Diamagnetism and the Landau bound combined

(a) A particle in the plane has H = Π² + V, where Π = p − A and ħ = 2m = 1. The field curl A is B = r² + 1, and V = 2r² − r/2. Enclose its lowest energy E₀ over all angular momenta.
(b) As in (a), with B = 2r² + 1.
(c) As in (a), with B = 4r² + 1.

Bounds are rounded outwards (lower ones down, upper ones up). Gaps and percentages come from the rounded numbers as printed.

(a) As [Π₁, Π₂] = iB, Π² − B is a square. By the diamagnetic inequality also Π² ≥ div W − W² for any radial field W, with div W = W′ + W/r. Mixing them in shares θ and 1 − θ gives H ≥ U = V + θB + (1 − θ)(div W − W²).

θ = 1 has U = 3r² − r/2 + 1, and
  U − 47/48 = 3r² − r/2 + 1/48 = 3(r − 1/12)² ≥ 0
so E₀ ≥ 47/48 > 0.979.

θ = 0 with W = 4r/3 has
  U = 2r² − r/2 + (8/3 − 16r²/9) = 2r²/9 − r/2 + 8/3
  U − 229/96 = 2r²/9 − r/2 + 9/32 = (2/9)(r − 9/8)² ≥ 0
so E₀ ≥ 229/96 > 2.385.

θ = 1/4 with W = 8r/5 has
  U = 2r² − r/2 + (1/4)(r² + 1) + (3/4)(16/5 − 64r²/25) = 33r²/100 − r/2 + 53/20
  U − 123/50 = 33r²/100 − r/2 + 19/100 = (25/76)(r − 19/25)² + r²/950 ≥ 0
so E₀ ≥ 123/50 = 2.46.

Upper bound. Take A azimuthal, of size r³/4 + r/2. Radial states see the potential r⁶/16 + r⁴/4 + 9r²/4 − r/2. The state ψ = e^(−a²r²/2) has ⟨rⁿ⁺²⟩/⟨rⁿ⟩ = (n + 2)/(2a²) and ⟨r⟩ = √π/(2a), and kinetic energy a². So ⟨H⟩ = a² + 3/(8a⁶) + 1/(2a⁴) + 9/(4a²) − √π/(4a), which has a minimum near a = 1.31, and a = 4/3 gives E₀ ≤ 16/9 + 2187/32768 + 81/512 + 81/64 − 3√π/16 < 2.937.

So 2.460 ≤ E₀ ≤ 2.937, a gap of 23% of ⟨Π²⟩ (2.08). Numerically (uncertified) E₀ ≈ 2.9221. On the same scale the lower bounds 0.979, 2.385 and 2.460 miss it by 93%, 26% and 22%, and the upper by 0.72%.

(b) θ = 1 has U = 4r² − r/2 + 1, and
  U − 63/64 = 4r² − r/2 + 1/64 = 4(r − 1/16)² ≥ 0
so E₀ ≥ 63/64 > 0.984.

θ = 0 with W = 4r/3 has
  U = 2r² − r/2 + (8/3 − 16r²/9) = 2r²/9 − r/2 + 8/3
  U − 19/8 = 2r²/9 − r/2 + 7/24 = (2/9)(r − 9/8)² + 1/96 ≥ 0
so E₀ ≥ 19/8 = 2.375.

θ = 1/3 with W = 9r/5 has
  U = 2r² − r/2 + (1/3)(2r² + 1) + (2/3)(18/5 − 81r²/25) = 38r²/75 − r/2 + 41/15
  U − 13/5 = 38r²/75 − r/2 + 2/15 = (38/75)(r − 75/152)² + 91/9120 ≥ 0
so E₀ ≥ 13/5 = 2.6.

Upper bound. Take A azimuthal, of size r³/2 + r/2. Radial states see the potential r⁶/4 + r⁴/2 + 9r²/4 − r/2. The state ψ = e^(−a²r²/2) has ⟨rⁿ⁺²⟩/⟨rⁿ⟩ = (n + 2)/(2a²) and ⟨r⟩ = √π/(2a), and kinetic energy a². So ⟨H⟩ = a² + 3/(2a⁶) + 1/a⁴ + 9/(4a²) − √π/(4a), which has a minimum near a = 1.42, and a = 7/5 gives E₀ ≤ 49/25 + 46875/235298 + 625/2401 + 225/196 − 5√π/28 < 3.251.

So 2.600 ≤ E₀ ≤ 3.251, a gap of 26% of ⟨Π²⟩ (2.52). Numerically (uncertified) E₀ ≈ 3.2190. On the same scale the lower bounds 0.984, 2.375 and 2.600 miss it by 89%, 33% and 25%, and the upper by 1.3%.

(c) θ = 1 has U = 6r² − r/2 + 1, and
  U − 95/96 = 6r² − r/2 + 1/96 = 6(r − 1/24)² ≥ 0
so E₀ ≥ 95/96 > 0.98.

θ = 0 with W = 4r/3 has
  U = 2r² − r/2 + (8/3 − 16r²/9) = 2r²/9 − r/2 + 8/3
  U − 19/8 = 2r²/9 − r/2 + 7/24 = (2/9)(r − 9/8)² + 1/96 ≥ 0
so E₀ ≥ 19/8 > 2.37.

θ = 1/2 with W = 8r/3 has
  U = 2r² − r/2 + (1/2)(4r² + 1) + (1/2)(16/3 − 64r²/9) = 4r²/9 − r/2 + 19/6
  U − 3 = 4r²/9 − r/2 + 1/6 = (4/9)(r − 9/16)² + 5/192 ≥ 0
so E₀ ≥ 3.

Upper bound. Take A azimuthal, of size r³ + r/2. Radial states see the potential r⁶ + r⁴ + 9r²/4 − r/2. The state ψ = e^(−a²r²/2) has ⟨rⁿ⁺²⟩/⟨rⁿ⟩ = (n + 2)/(2a²) and ⟨r⟩ = √π/(2a), and kinetic energy a². So ⟨H⟩ = a² + 6/a⁶ + 2/a⁴ + 9/(4a²) − √π/(4a), which has a minimum near a = 1.59, and a = 5/3 gives E₀ ≤ 25/9 + 4374/15625 + 162/625 + 81/100 − 3√π/20 < 3.87.

So 3.00 ≤ E₀ ≤ 3.87, a gap of 27% of ⟨Π²⟩ (3.21). Numerically (uncertified) E₀ ≈ 3.756. On the same scale the lower bounds 0.98, 2.37 and 3.00 miss it by 86%, 43% and 24%, and the upper by 3.6%.